A one-dimensional cluster A₂B₂ with contact forces

The real line holds two bosons A of mass 5 and two bosons B of mass 1. H = Σpᵢ²/2mᵢ + Σgᵢⱼδ(xᵢ − xⱼ) over six pairs (ħ = 1), where g(AA) = −2, g(AB) = −3 and g(BB) = −4. Is A₂B₂ stable, and where is the bottom E of its spectrum?

Decimal bounds, including those on the margin of stability, are rounded outwards (lower ones down, upper ones up). Percentages come from the printed bounds.

A pair of reduced mass μ has the cusp exp(−κ|x|), with κ = −μg: κ(AA) = 2 × 5/2 = 5, κ(AB) = 3 × 5/6 = 5/2 and κ(BB) = 4 × 1/2 = 2. So A₂ is bound at −½ × 5 × 2 = −5, AB is bound at −½ × 5/2 × 3 = −15/4 and B₂ is bound at −½ × 2 × 4 = −4.

Hall–Post: the internal kinetic energy is the sum of the pairs' relative ones with weights (mᵢ + mⱼ)/12, and each weight divides that pair's energy. That gives E ≥ −5/(5/6) − 4 × (15/4)/(1/2) − 4/(1/6) = −60.

Barta: E is at least the least Hψ/ψ of any positive ψ. The product ψ of the six cusps cancels every δ, and decays in each gap at the rate a = Σκ of the pairs spanning it. With vᵢ = −∂ᵢ ln ψ/mᵢ, the four orderings up to reflection have
ordering | a | v | Hψ/ψ = −Σ½mv² | probability
AABB | 10, 10, 7 | −2, 0, 3, 7 | −10 − 9/2 − 49/2 = −39 | 168/457
ABAB | 10, 12, 7 | −2, −2, 1, 7 | −10 − 2 − 5/2 − 49/2 = −39 | 140/457
ABBA | 10, 12, 10 | −2, −2, 2, 2 | −10 − 2 − 2 − 10 = −24 | 49/457
BAAB | 7, 12, 7 | −7, −1, 1, 7 | −49/2 − 5/2 − 5/2 − 49/2 = −54 | 100/457
The least value, in BAAB, proves E ≥ −54. The probabilities go as 1/Πa, halved for ABBA and BAAB with no separate mirror image, and averaging gives E ≤ −18588/457 ≤ −40.6739.

The v need not be a gradient. Squaring ∂ᵢ + mᵢvᵢ proves E ≥ −max Σ½mv² whenever the separation speeds of two neighbours, before and after their exchange, add up to at least −2g: 4 for AA, 6 for AB and 8 for BB. The optimum rounds to this, with v reversed and negated in mirror images.
ordering | v | Σ½mv²
AABB | −2.04, −0.04, 3.2, 7.2 | 41.448
ABAB | −2.38, −1.42, 1.34, 6.6 | 41.4382
ABBA | −2.74, −2, 2, 2.74 | 41.538
BAAB | −6.04, −1, 1, 6.04 | 41.4816
In AABB, for instance, AA has 2 × 2 = 4, AB has 3.24 + 2.76 = 6 with ABAB and BB has 2 × 4 = 8. Hence E ≥ −41.538.

For an upper bound, let the rate in a gap depend freely on the two groups that it separates: a = 10.9 for A–AB₂, 6.6 for B–A₂B, 10 for A₂–B₂ and 12.5 for AB–AB.
ordering | probability | v | Σ½mv² | contacts Σga
AABB | 0.3700 | −2.18, 0.18, 3.4, 6.6 | 39.52 | −21.8 − 30 − 26.4 = −78.2
ABAB | 0.2960 | −2.18, −1.6, 1.18, 6.6 | 38.42 | −32.7 − 37.5 − 19.8 = −90
ABBA | 0.0896 | −2.18, −1.6, 1.6, 2.18 | 26.32 | −32.7 − 50 − 32.7 = −115.4
BAAB | 0.2444 | −6.6, −1.18, 1.18, 6.6 | 50.52 | −19.8 − 25 − 19.8 = −64.6
The unrounded entries give E ≤ −41.0000, and sums of 3, 8 and 24 such functions, with identical particles told apart and then symmetrized, give −41.0491, −41.1548 and −41.1723 (1.3 s).

Against E ≤ −41.1723, relative gaps are 46% for Hall–Post, 31% for Barta and 0.70% for the unrounded v, whose bound is −41.4609 (10 ms). Uncertified, the optimum's multipliers (and the trial state) give probability 0.365 (0.365) to AABB, 0.285 (0.293) to ABAB and 0.281 (0.259) to BAAB, the trial state's three likeliest orderings, while ⟨δ⟩ is 6.82 (7.01) for AA, 4.54 (4.48) for AB and 3.71 (3.63) for BB.

The same bound on the fragments gives thresholds of at least −17.0672 for B + A₂B, at least −15.6682 for A + AB₂, −9 for A₂ + B₂ and −15/2 for AB + AB. So A₂B₂ is stable, by at least 24.1051, or about 59% of |E|.